Bose–Hubbard model on the simple orthorhombic lattice at filling 1/2

Each site of the infinite simple orthorhombic lattice holds any number of bosons, n = b†b. A site has 2 a-axis bonds, 2 b-axis bonds and 2 c-axis bonds.
H = −Σ_a-axis K_ij − 2 Σ_b-axis K_ij − ¼ Σ_c-axis K_ij + Σ u_i, with K_ij = b_i†b_j + h.c. and u = 15n(n − 1).
Bound e, the lowest energy per site at mean density ⟨n⟩ = 1/2.

Bounds and percentage ranges are rounded outwards (lower ends down, upper ends up). Gaps and other percentages come from the printed numbers.

Anderson's bound writes H as a sum of overlapping cluster Hamiltonians h, each at least its lowest level. Single bonds need no chemical potential here. Each h conserves N = Σ n, so small N can be diagonalized (levels at or near the minimum are rounded down, to certified floors). For the tail of large N, h is bounded by a sum of one-site floors, since ±K_ij ≤ n_i + n_j.
An a-axis bond has h = −K₁₂ + (2/13)(u₁ + u₂). On |1, 1⟩, |2, 0⟩ (symmetrized) it is [0, −2; −2, 60/13]. For N = 0…2 the lowest levels are 0, −1.0001, −0.746. For whole n the floor is (30/13)n² − (43/13)n ≥ 3n − 4 on each end, so h ≥ 3N − 8, which is at least 1 from N = 3 on.
A b-axis bond has 2 times the h of an a-axis bond.
A c-axis bond has 1/4 times the h of an a-axis bond.
So e ≥ −1.0001 − 2.0002 − 0.2501 ≥ −3.251.

For the star of bonds around a site, let h be 0.53u + 0.91n at the centre, plus the mean of 0.15u + 0.23n − K over its 2 a-axis neighbours, plus the mean of 0.29u + 0.57n − 2K over its 2 b-axis neighbours, plus the mean of 0.03u + 0.04n − 0.25K over its 2 c-axis neighbours. For N = 0…7 the lowest levels are 0, −1.049, −1.367, −1.448, −1.4503, −1.377, −1.108, −0.679, and none is below −0.161 from there to N = 11. For whole n the floor is 7.95n² − 10.29n ≥ 1.2n − 3.54 on the centre, 1.125n² − 1.51n ≥ 1.2n − 1.585 on each of 2 tips, 2.175n² − 2.89n ≥ 1.2n − 1.915 on each of 2 tips and 0.225n² − 0.33n ≥ 1.2n − 2.565 on each of 2 tips, so h ≥ 1.2N − 15.67, which is at least −1.27 from N = 12 on. The stars add up to H with u replaced by u + 1.75n, so e ≥ −0.875 − 1.4503 ≥ −2.326.

Trial states bound e from above. The best Gutzwiller product of one-site states that was found has probabilities P(0), P(1), … ≈ 0.512, 0.477, 0.011, <0.001, … with |⟨b⟩| = 0.60. From its unrounded amplitudes, on-site energy 0.349 and hopping −2.339 give e ≤ −1.990. Products of clusters of 2 sites, holding 1/2 of the b-axis bonds, give −2.035. Those of 4 sites, holding 3/4 of the b-axis bonds, give −2.060.

In the table, a cluster's bonds first have equal weights within a class, each with its share of its ends. Then each u, n and bond gets its own weight. The chemical potential is optimized for every entry. Sectors up to the listed N are certified one by one, on symmetric states, which hold the lowest level by Perron–Frobenius. Gaps from the reweighted bounds to −2.060 are relative to T = 2.38, the size of the hopping energy in the cluster product.
clusters | sites | N ≤ | states in the largest sector | e ≥ (equal) | e ≥ (reweighted) | gap | seconds
bonds | 2, 2, 2 | 24 | 13 | −3.251 | −3.251 | 50% | 0.3
4-rings | 4, 4, 4 | 6 | 24 | −2.769 | −2.603 | 23% | 0.2
stars | 7 | 12 | 3906 | −2.330 | −2.325 | 11% | 2

Once averaged over the lattice's symmetries, a state has the same ⟨n⟩, ⟨u⟩ and ⟨K⟩ throughout each class, and reweighting exploits that. The optimum of the equally weighted stars has these uncertified averages:
part | averages | its best share of the class's u or K
α: 1 site of degree 6 | ⟨n⟩ = 0.52, ⟨u⟩ = 0.32 | 0.53
β: 2 sites of degree 1 | ⟨n⟩ = 0.47, ⟨u⟩ = 0.24 | 0.15
γ: 2 sites of degree 1 | ⟨n⟩ = 0.51, ⟨u⟩ = 0.28 | 0.29
δ: 2 sites of degree 1 | ⟨n⟩ = 0.26, ⟨u⟩ = 0.07 | 0.03
2 a-axis bonds α–β | ⟨K⟩ = 0.77 | 1.00
2 b-axis bonds α–γ | ⟨K⟩ = 0.85 | 1.00
2 c-axis bonds α–δ | ⟨K⟩ = 0.56 | 1.00
After reweighting, ⟨u⟩ = 0.28 on sites, ⟨K⟩ = 0.77 on a-axis bonds, ⟨K⟩ = 0.84 on b-axis bonds and ⟨K⟩ = 0.65 on c-axis bonds. Leaving the weights of n or of u unoptimized gives −2.327 or −2.325. With all weights free, also making equivalent sites agree on every P(n) up to n = 4 adds nothing visible. At the reweighted optimum (−2.325) the 7-site cluster has N = 3 and 4 with weights 0.50 and 0.50, and P(n) ≈ 0.509, 0.482, 0.009, <0.001, … on a site of degree 6, against 0.511, 0.478, 0.011, <0.001, … in the cluster product. Thus −2.325 ≤ e ≤ −2.060, and the Gutzwiller bound is too high by 2.9% to 15% of T.

With the hopping scaled by s, using reweighted stars:
s | e ≥ | Gutzwiller e ≤ | its largest |⟨b⟩|
1/4 | −0.519 | −0.428 | 0.53
1/2 | −1.084 | −0.903 | 0.55
3/4 | −1.688 | −1.425 | 0.58
5/4 | −2.988 | −2.593 | 0.62
3/2 | −3.673 | −3.228 | 0.63
2 | −5.093 | −4.572 | 0.65
As e is concave in s, the true hopping energy at s = 1 is at least (−5.093 + 2.06)/1 = −3.033 and at most (−2.06 + 0.519)/0.75 < −2.054.